Lehmann's bounds on two ¹A₁ levels of Li₂⁴⁺ beside a charge −1 (equilateral triangle, R = 1.25 bohr)

Two electrons move in the continuum around fixed point charges: Li(1), Li(2) and X form an equilateral triangle of side R, where R = 1.25. In atomic units Ĥ = h₁ + h₂ + 1/r₁₂, with h = −∇²/2 − 3/r_Li(1) − 3/r_Li(2) + 1/r_X. Energies omit the Coulomb energy among the centres, −2·3/1.25 + 9/1.25 = 2.4. The point group is C2v, with Li(1) at (0, 0.63, −0.15), Li(2) at (0, −0.63, −0.15) and X at (0, 0, 0.93). In the sector ¹A₁ (totally symmetric), the levels are E₀ ≤ E₁ ≤ …, with each multiplet counted once. Enclose the lowest few together.

Energy bounds are rounded outwards (lower ones and ρ down, upper ones up), and certified gaps are rounded up. The height above E₀ and its percentage come from the printed bounds.

The states of h below −0.66 are counted by the eigenvalues above 1 of its Birman–Schwinger kernel. Expanding that in 1950 Sturmians, with a bound on the rest, shows that eigenvalue number 30 is at most 0.972, so there are only 29: 12×a₁ + 7×b₂ + 7×b₁ + 3×a₂. Gaussian orbitals |i⟩ approximate those, and 3×a₁ + 2×b₂ + a₂ + b₁ more allow for correlation. Bounds on their residuals prove h ≥ Σ eᵢ|i⟩⟨i| − 0.66(1 − P), where P projects on all 36. These are the main ones used below, with their radius about the centre of |charge|, their mean inverse distance from each kind of centre (which shows where they sit) and their e:

orbital | √⟨r²⟩ | ⟨1/r_Li(1)⟩ | ⟨1/r_X⟩ | e
1a₁ | 0.781 | 1.89 | 0.81 | −6.557
1b₂ | 0.883 | 2.02 | 0.77 | −5.522
2a₁ | 1.53 | 0.85 | 0.61 | −2.487
3a₁ | 1.9 | 0.71 | 0.58 | −2.068
4a₁ | 1.7 | 0.84 | 0.70 | −1.770
5a₁ | 2.9 | 0.46 | 0.43 | −1.239
6a₁ | 3.0 | 0.43 | 0.43 | −1.175

Without repulsion a configuration has its bare energy, the sum of its e. A state with an electron outside P is only known to lie above −6.557 − 0.66 = −7.217, a ceiling on every bound from these orbitals. Bazley's projection restores part of the repulsion: by Cauchy–Schwarz, 1/r₁₂ is at least the operator that is (Q r₁₂ Q)⁻¹ on a set Q of configurations and 0 elsewhere, so that replacement lowers every level.

Alone in Q, a configuration is lifted by 1/⟨r₁₂⟩, which is less than its true ⟨1/r₁₂⟩, while the others stay at their bare energies. The lowest few are:

sector | configuration | bare | ⟨r₁₂⟩ | bare + 1/⟨r₁₂⟩ | ⟨1/r₁₂⟩
¹A₁ | (1a₁)² | −6.557 − 6.557 = −13.114 | 0.9713 | −12.08 | 1.41
¹A₁ | (1b₂)² | −5.522 − 5.522 = −11.044 | 1.086 | −10.12 | 1.40
¹A₁ | 1a₁ 2a₁ | −6.557 − 2.487 = −9.044 | 1.450 | −8.35 | 0.900
¹A₁ | 1a₁ 3a₁ | −6.557 − 2.068 = −8.625 | 1.868 | −8.09 | 0.746
¹A₁ | 1a₁ 4a₁ | −6.557 − 1.770 = −8.327 | 1.667 | −7.73 | 0.828
¹A₁ | 1a₁ 5a₁ | −6.557 − 1.239 = −7.796 | 2.670 | −7.42 | 0.474
¹A₁ | 1a₁ 6a₁ | −6.557 − 1.175 = −7.732 | 2.922 | −7.39 | 0.431

That projection supplies a ρ ≤ Eₙ. Take the lowest n Ritz functions ψ of K correlated Gaussians, with upper bounds λ and residuals r = (Ĥ − λ)ψ. If their matrix of (Ĥ − x)(Ĥ − ρ) has k negative eigenvalues, then at least k levels lie between x and ρ, so Eₙ₋ₖ > x. That is Lehmann's bound. Even with half its kinetic energy, h is certified to stay above −11.8. So with T the electrons' kinetic energy and any s > 0, Ĥ + c ≥ (T + s)/2 for c = 23.6 + s/2. Dividing the product by Ĥ + c gives a weighted bound, in which (ρ + c)μ takes the place of ‖r‖² when x is near λ, for a certified μ ≥ 2⟨r|(T + s)⁻¹|r⟩. For comparison, "one by one" estimates the gap from applying that to single functions from the top down, each taking as its ρ the better of the result for the level above and Bazley's bound on it.

¹A₁ has 15·16/2 (a₁⊗a₁) + 9·10/2 (b₂⊗b₂) + 8·9/2 (b₁⊗b₁) + 4·5/2 (a₂⊗a₂) = 211 configurations. With Q made from the lowest orbitals:

orbitals | size of Q | E₀ ≥ | E₁ ≥ | E₂ ≥
1 | 1 | −12.085 | −11.044 | −9.044
2 | 2 | −12.026 | −9.955 | −9.044
3 | 3 | −12.024 | −9.954 | −9.044
4 | 5 | −12.019 | −9.951 | −8.625
6 | 10 | −11.999 | −9.929 | −8.344
9 | 18 | −11.999 | −9.910 | −8.338
13 | 34 | −11.996 | −9.908 | −8.318
29 | 140 | −11.989 | −9.894 | −8.310
32 | 175 | −11.958 | −9.825 | −8.302
36 | 211 | −11.934 | −9.771 | −8.274

Take n = 2, ρ = −8.274, s = 5 and c = 26.1. In brackets is each Ritz value's gap to its weighted lower bound, with both rounded outwards:

K | λ₀ | λ₁ | seconds
8 | −11.828 (0.535) | −9.561 (1.878) | 0.4
16 | −11.866 (0.109) | −9.625 (0.323) | 0.8
32 | −11.874 (0.022) | −9.635 (0.052) | 1.9
64 | −11.8763 (0.0025) | −9.6365 (0.0082) | 6.5
128 | −11.87648 (0.00029) | −9.6367 (0.0011) | 21
256 | −11.876499 (0.000033) | −9.63676 (0.00014) | 82

At K = 256, the certified gaps compare with the estimates from the matrix's diagonal alone:

level | ‖r‖²/(ρ − λ) | unweighted gap | μ(ρ + c)/(ρ − λ) | weighted gap | one by one
E₀ | 0.407/3.602499 ≈ 0.11 | 0.12 | 6.55×10⁻⁶·17.826/3.602499 ≈ 3.2×10⁻⁵ | 0.000033 | 4.8×10⁻⁵
E₁ | 0.531/1.36276 ≈ 0.39 | 0.40 | 9.71×10⁻⁶·17.826/1.36276 ≈ 0.00013 | 0.00014 | 0.00013

level | leading configurations (uncertified) | best enclosure | height above E₀
E₀ | (1a₁)² 94%, (1b₂)² 5% | [−11.876532, −11.876499] | —
E₁ | (1b₂)² 91%, (1a₁)² 5% | [−9.63690, −9.63676] | [2.239599, 2.239772] (±0.0039%)